Building the Kantorovich potential of three electrons on 9 sites of a kagome lattice

A finite lattice model has three electrons, at most two per site. Along two unit vectors at 60°, the sites are A (0,0), B (1,0), C (2,0), D (0,1), E (2,1), F (0,2), G (1,2), H (2,2), J (2,3):

  A B C
   D   E
    F G H
         J

The screened pair energy 200 exp(−r/5)/r is rounded to w = 164, 82, 67, 45, 37, 29, 27, 19 at squared distances r² = 1, 3, 4, 7, 9, 12, 13, 19. A pair on one site has w = 250. The mean occupations are ρ = A 0.4, B 0.4, C 0.4, D 0.4, E 0.6, F 0.2, G 0.2, H 0.2, J 0.2. A plan is a mixture of configurations (lists of occupied sites) with these means, and V is the least mean repulsion of any plan. No quantum state with these occupations has less.

The pair energies are
    A   B   C   D   E   F   G   H   J
A 250 164  67 164  45  67  45  29  19
B     250 164 164  82  82  67  45  27
C         250  82 164  67  82  67  37
D             250  67 164  82  45  29
E                 250  82 164 164  67
F                     250 164  67  45
G                         250 164  82
H                             250 164
J                                 250

Given any potential u on the sites, call a configuration's repulsion minus its sum of u its net energy. If c is the lowest of the 156 net energies, averaging gives V ≥ c + Σ u_i ρ_i. Start from u = 0. The lowest configuration is ACJ, so V ≥ c = 67 + 19 + 37 = 123.

If every lowest configuration has at most k electrons in a set S, but ρ(S) > k, raising u on S by δ gains δ(ρ(S) − k), until a fuller configuration ties. Each step scans many sets for an S with a large gain. It lists the configurations that are lowest, then one that ties with them soonest and its present net energy.
1. S = ABCDEFG has ρ = 2.6 but gets 2 from ACJ. ACG has 3 there, at 194, so δ = 71. Now u = (71, 71, 71, 71, 71, 71, 71, 0, 0), c = −19, V ≥ 165.6.
2. S = BDEGH has ρ = 1.8 but gets at most 1 from ACG, ACJ, AEF. DEJ has 2 there, at 163 − 71 − 71 = 21, so δ = 40. Now u = (71, 111, 71, 111, 111, 71, 111, 40, 0), c = −59, V ≥ 197.6.
3. S = ABCDEH has ρ = 2.4 but gets 2 from ACG, AEF, DEJ. CDH has 3 there, at 194 − 71 − 111 − 40 = −28, so δ = 31. Now u = (102, 142, 102, 142, 142, 71, 111, 71, 0), c = −121, V ≥ 210.
4. S = B has ρ = 0.4 but gets none from ACG, AEF, CDH, DEJ. BDE has 1 there, at 313 − 142 − 142 − 142 = −113, so δ = 8. Now u = (102, 150, 102, 142, 142, 71, 111, 71, 0), c = −121, V ≥ 213.2.
5. S = ABHJ has ρ = 1.2 but gets 1 from ACG, AEF, BDE, CDH, DEJ. BEJ has 2 there, at 176 − 150 − 142 = −116, so δ = 5. Now u = (107, 155, 102, 142, 142, 71, 111, 76, 5), c = −126, V ≥ 214.2.

The lowest configurations can now be mixed into ρ, and such a plan attains the bound:
probability | configuration | repulsion | sum of u
0.2 | ACG | 67 + 45 + 82 = 194 | 320
0.2 | AEF | 45 + 67 + 82 = 194 | 320
0.2 | BDE | 164 + 82 + 67 = 313 | 439
0.2 | BEJ | 82 + 27 + 67 = 176 | 302
0.2 | CDH | 82 + 67 + 45 = 194 | 320
Hence V = 0.2·194 + 0.2·194 + 0.2·313 + 0.2·176 + 0.2·194 = 214.2, which is 306.52 below the mean field, ½Σ_ij w_ij ρ_i ρ_j = 520.72. Relative to that 306.52, the gap was 30% initially, 16% after step 1, 1.4% after step 3 and 0.33% after step 4.

Since c doesn't depend on ρ, the same u is a tangent bound for every other density:
charge moved | tangent bound | exact | an optimal plan
0.2 from G to A | 214.2 − 0.2·4 = 213.4 | 221.2 | 0.4 BDE + 0.2 ACH + 0.2 ACJ + 0.2 AEF
0.2 from H to D | 214.2 + 0.2·66 = 227.4 | 232.4 | 0.4 BDE + 0.2 ACG + 0.2 AEF + 0.2 CDJ
0.2 from H to J | 214.2 − 0.2·71 = 200 | 205 | 0.2 ACG + 0.2 AEF + 0.2 BDE + 0.2 BEJ + 0.2 CDJ
0.4 from D to C | 214.2 − 0.4·40 = 198.2 | 247 | 0.2 ACE + 0.2 ACG + 0.2 BCH + 0.2 BEJ + 0.2 CEF